Local energies for the three-state quantum Potts model on two triangles that share a side

The bonds ⟨ij⟩ are 1–2, 1–3, 2–3, 2–4, 3–4. Each site has one of three colours. A bond with equal colours has energy J, and each change of one site's colour has amplitude −h. Enclose the lowest eigenvalue E₀ for
  (a) J = −1; h = 1
  (b) J = 2 on 2–3 and 3 elsewhere; h = 2
  (c) J = 3; h = 2

Bounds are rounded outwards (lower ones down, upper ones up). Percentages come from the rounded numbers as printed.

(a) No off-diagonal element is positive, so by Perron–Frobenius some ground state is nonnegative and has every symmetry. Up to the site permutations (1 4) and (2 3), and renaming the colours, the amplitudes (with their weights) are ψ₁ on AAAA (3), ψ₂ on AAAB (12), ψ₃ on AABA (12), ψ₄ on AABB (12), ψ₅ on AABC (24), ψ₆ on ABBA (6), ψ₇ on ABBC (6), ψ₈ on ABCA (6). The weight w counts the configurations that share an amplitude. H is symmetric for the squared norm Σ wψ², and ⟨H⟩ = Σ wψ(Hψ)/Σ wψ². On the amplitudes, H acts as
  (Hψ)₁ = −5ψ₁ − 4ψ₂ − 4ψ₃
  (Hψ)₂ = −ψ₁ − 4ψ₂ − 2ψ₄ − 2ψ₅ − ψ₆ − ψ₇
  (Hψ)₃ = −ψ₁ − 3ψ₃ − 2ψ₄ − 2ψ₅ − ψ₆ − ψ₈
  (Hψ)₄ = −2ψ₂ − 2ψ₃ − 2ψ₄ − 4ψ₅
  (Hψ)₅ = −ψ₂ − ψ₃ − 2ψ₄ − 3ψ₅ − ψ₇ − ψ₈
  (Hψ)₆ = −2ψ₂ − 2ψ₃ − ψ₆ − 2ψ₇ − 2ψ₈
  (Hψ)₇ = −2ψ₂ − 4ψ₅ − 2ψ₆ − ψ₇
  (Hψ)₈ = −2ψ₃ − 4ψ₅ − 2ψ₆
The row sums are −13, −11, −10, −10, −9, −9, −9, −8, so E₀ ≥ −13 (Gershgorin).

For any positive ψ, the lowest level is a weighted average of the entry-by-entry ratios Hψ/ψ, as the overlap of ψ with that nonnegative ground state shows. So the least ratio is a lower bound (Barta), while ⟨H⟩ is an upper bound. ψ = (6, 4, 4, 4, 3, 3, 3, 3) gives Hψ = (−62, −42, −38, −36, −31, −31, −29, −26), with ratios of about −10.33, −10.5, −9.5, −9, −10.33, −10.33, −9.67, −8.67. The least gives E₀ ≥ −21/2 = −10.5, and ⟨H⟩ = (−1116 − 2016 − 1824 − 1728 − 2232 − 558 − 522 − 468)/(108 + 192 + 192 + 192 + 216 + 54 + 54 + 54) = −1744/177 ≤ −9.8531.

ψ = (19, 13, 11, 11, 9, 9, 9, 8) gives Hψ = (−191, −129, −109, −106, −90, −91, −89, −76), with ratios of about −10.05, −9.92, −9.91, −9.64, −10, −10.11, −9.89, −9.5. The least gives E₀ ≥ −91/9 ≥ −10.1112, and ⟨H⟩ = (−10887 − 20124 − 14388 − 13992 − 19440 − 4914 − 4806 − 3648)/(1083 + 2028 + 1452 + 1452 + 1944 + 486 + 486 + 384) ≤ −9.8979.

Hence −10.1112 ≤ E₀ ≤ −9.8979, a gap of 4.4% of the trial energy's depth below the best unsymmetrized configuration (at −5). Numerically (uncertified) E₀ ≈ −9.9007, so the lower bound has 99% of the slack.

(b) Now
  (Hψ)₁ = 14ψ₁ − 8ψ₂ − 8ψ₃
  (Hψ)₂ = −2ψ₁ + 6ψ₂ − 4ψ₄ − 4ψ₅ − 2ψ₆ − 2ψ₇
  (Hψ)₃ = −2ψ₁ + 4ψ₃ − 4ψ₄ − 4ψ₅ − 2ψ₆ − 2ψ₈
  (Hψ)₄ = −4ψ₂ − 4ψ₃ + 6ψ₄ − 8ψ₅
  (Hψ)₅ = −2ψ₂ − 2ψ₃ − 4ψ₄ − ψ₅ − 2ψ₇ − 2ψ₈
  (Hψ)₆ = −4ψ₂ − 4ψ₃ + 2ψ₆ − 4ψ₇ − 4ψ₈
  (Hψ)₇ = −4ψ₂ − 8ψ₅ − 4ψ₆ + 2ψ₇
  (Hψ)₈ = −4ψ₃ − 8ψ₅ − 4ψ₆
The row sums are −2, −8, −10, −10, −13, −14, −14, −16, so E₀ ≥ −16.

ψ = (2, 3, 3, 3, 4, 4, 4, 5) gives Hψ = (−20, −30, −38, −38, −46, −52, −52, −60), with ratios of about −10, −10, −12.67, −12.67, −11.5, −13, −13, −12. The least gives E₀ ≥ −13, and ⟨H⟩ = (−120 − 1080 − 1368 − 1368 − 4416 − 1248 − 1248 − 1800)/(12 + 108 + 108 + 108 + 384 + 96 + 96 + 150) = −2108/177 ≤ −11.9096.

ψ = (5, 7, 8, 8, 10, 11, 11, 13) gives Hψ = (−50, −84, −98, −92, −120, −134, −130, −156), with ratios of about −10, −12, −12.25, −11.5, −12, −12.18, −11.82, −12. The least gives E₀ ≥ −49/4 = −12.25, and ⟨H⟩ = (−750 − 7056 − 9408 − 8832 − 28800 − 8844 − 8580 − 12168)/(75 + 588 + 768 + 768 + 2400 + 726 + 726 + 1014) = −9382/785 ≤ −11.9515.

Hence −12.25 ≤ E₀ ≤ −11.9515, a gap of 2.5% of the trial energy's depth below the best unsymmetrized configuration (at 0). Numerically E₀ ≈ −11.9553, so the lower bound has 99% of the slack.

(c) Now
  (Hψ)₁ = 15ψ₁ − 8ψ₂ − 8ψ₃
  (Hψ)₂ = −2ψ₁ + 7ψ₂ − 4ψ₄ − 4ψ₅ − 2ψ₆ − 2ψ₇
  (Hψ)₃ = −2ψ₁ + 4ψ₃ − 4ψ₄ − 4ψ₅ − 2ψ₆ − 2ψ₈
  (Hψ)₄ = −4ψ₂ − 4ψ₃ + 6ψ₄ − 8ψ₅
  (Hψ)₅ = −2ψ₂ − 2ψ₃ − 4ψ₄ − ψ₅ − 2ψ₇ − 2ψ₈
  (Hψ)₆ = −4ψ₂ − 4ψ₃ + 3ψ₆ − 4ψ₇ − 4ψ₈
  (Hψ)₇ = −4ψ₂ − 8ψ₅ − 4ψ₆ + 3ψ₇
  (Hψ)₈ = −4ψ₃ − 8ψ₅ − 4ψ₆
The row sums are −1, −7, −10, −10, −13, −13, −13, −16, so E₀ ≥ −16.

ψ = (2, 3, 3, 3, 4, 4, 4, 5) gives Hψ = (−18, −27, −38, −38, −46, −48, −48, −60), with ratios of about −9, −9, −12.67, −12.67, −11.5, −12, −12, −12. The least gives E₀ ≥ −38/3 ≥ −12.6667, and ⟨H⟩ = (−108 − 972 − 1368 − 1368 − 4416 − 1152 − 1152 − 1800)/(12 + 108 + 108 + 108 + 384 + 96 + 96 + 150) = −2056/177 ≤ −11.6158.

ψ = (7, 10, 13, 12, 15, 16, 15, 20) gives Hψ = (−79, −114, −142, −140, −179, −184, −179, −236), with ratios of about −11.29, −11.4, −10.92, −11.67, −11.93, −11.5, −11.93, −11.8. The least gives E₀ ≥ −179/15 ≥ −11.9334, and ⟨H⟩ = (−1659 − 13680 − 22152 − 20160 − 64440 − 17664 − 16110 − 28320)/(147 + 1200 + 2028 + 1728 + 5400 + 1536 + 1350 + 2400) ≤ −11.6653.

Hence −11.9334 ≤ E₀ ≤ −11.6653, a gap of 2.3% of the trial energy's depth below the best unsymmetrized configuration (at 0). Numerically E₀ ≈ −11.6730, so the lower bound has 97% of the slack.